Two strictly correlated electrons in a dot of 12 squares

In the continuous plane, the density ρ is constant on unit squares, listed with their lowest corners: A (1,0) 0.1, B (3,0) 0.2, C (1,1) 0.1, D (3,1) 0.2, E (4,1) 0.3, F (0,2) 0.1, G (1,2) 0.1, H (2,2) 0.15, J (3,2) 0.2, K (4,2) 0.3, L (1,3) 0.1, M (2,3) 0.15. Pairs at distance d repel with w = 1/d. V is the least mean repulsion of any plan, a joint distribution of the 2 positions with density ρ.

Bounds on V are rounded outwards (lower ones down, upper ones up). Gaps come from the printed numbers.

With ∫rρ = (6.2, 4.05) and ∫r²ρ ≈ 32.433, the mean d² of a pair is at most 2(32.433 − 54.843/2) ≈ 10.02, which would need a fixed centre of mass. As w is falling and convex in d², V ≥ 0.315.

A plan on cell centres becomes a continuous one, with the same distances, when all particles slide together across their cells. This one gives V ≤ 0.380:
probability | cells | d² | repulsion, rounded
0.1 | AK | 13 | 0.277
0.2 | BJ | 4 | 0.500
0.1 | CK | 10 | 0.316
0.1 | DF | 10 | 0.316
0.1 | DL | 8 | 0.354
0.15 | EH | 5 | 0.447
0.15 | EM | 8 | 0.354
0.1 | GK | 9 | 0.333

For a lower bound, take any plan and round each coordinate up or down at random, independently and without bias, to a mesh of spacing h. That adds a variance of h²/6 on average, so if w″ ≤ κ the repulsion rises by at most κh²/6 for each pair and axis, or κh²/3 in all. Lowering 1/d to (3c² − d²)/(2c³) for d < c makes κ = 2/c³. Whatever the plan, each cell's weight goes equally to its corners, giving node occupations m. So for any potential u on the nodes, the rounded plan costs at least the mesh bound, Σmu + min(repulsion − Σu), minimized over all their configurations. For h = 1 and c = 2.9, with an optimal u rounded:
y = 0, x = 1, 2, 3, 4: m = 0.025, 0.025, 0.05, 0.05; u = 0.032, 0.074, 0.113, 0.095
y = 1, x = 1, 2, 3, 4, 5: m = 0.05, 0.05, 0.1, 0.175, 0.075; u = 0.074, 0.135, 0.211, 0.194, 0.118
y = 2, x = 0, 1, 2, 3, 4, 5: m = 0.025, 0.075, 0.0875, 0.1375, 0.25, 0.15; u = 0.007, 0.091, 0.174, 0.254, 0.234, 0.15
y = 3, x = 0, 1, 2, 3, 4, 5: m = 0.025, 0.075, 0.125, 0.125, 0.125, 0.075; u = 0, 0.074, 0.15, 0.212, 0.195, 0.133
y = 4, x = 1, 2, 3: m = 0.025, 0.0625, 0.0375; u = 0.033, 0.075, 0.113
Rounded down, Σmu is 0.3204 and the minimum is 0.0082, with particles at (3, 0) and (4, 3).

Finer meshes, with upper bounds from sliding plans across cells of side h (the best of which stands for V in gap/V), give
h | nodes | c | mesh bound | κh²/3, rounded up | V ≥ | V ≤ | gap/V | time
1 | 24 | 2.9 | 0.328 | 0.028 | 0.300 | 0.380 | 23% | 0.02 s
1/2 | 71 | 2.6 | 0.3443 | 0.0095 | 0.3348 | 0.3611 | 7.4% | 0.03 s
1/3 | 142 | 2.5 | 0.3482 | 0.0048 | 0.3434 | 0.3569 | 3.8% | 0.06 s
1/4 | 237 | 2.4 | 0.3505 | 0.0031 | 0.3474 | 0.3551 | 2.2% | 0.1 s
1/6 | 499 | 2.3 | 0.3520 | 0.0016 | 0.3504 | 0.3542 | 1.1% | 0.4 s
1/8 | 857 | 2.3 | 0.35231 | 0.00086 | 0.35145 | 0.35381 | 0.67% | 1 s

Averages over the finest plan (uncertified):
one electron in | its partner's position | distance
A, around (1.5, 0.5) | (3.9, 2.5) | 3.2
B, around (3.5, 0.5) | (3.4, 2.9) | 2.6
C, around (1.5, 1.5) | (4.5, 2.4) | 3.2
D, around (3.5, 1.5) | (2.3, 3.3) | 2.9
E, around (4.5, 1.5) | (2.0, 2.8) | 2.8
F, around (0.5, 2.5) | (3.7, 2.0) | 3.3
G, around (1.5, 2.5) | (4.5, 1.9) | 3.1
H, around (2.5, 2.5) | (4.7, 1.5) | 2.6
J, around (3.5, 2.5) | (2.5, 0.7) | 2.8
K, around (4.5, 2.5) | (2.1, 1.4) | 2.9
L, around (1.5, 3.5) | (3.9, 1.5) | 3.1
M, around (2.5, 3.5) | (3.8, 1.1) | 2.8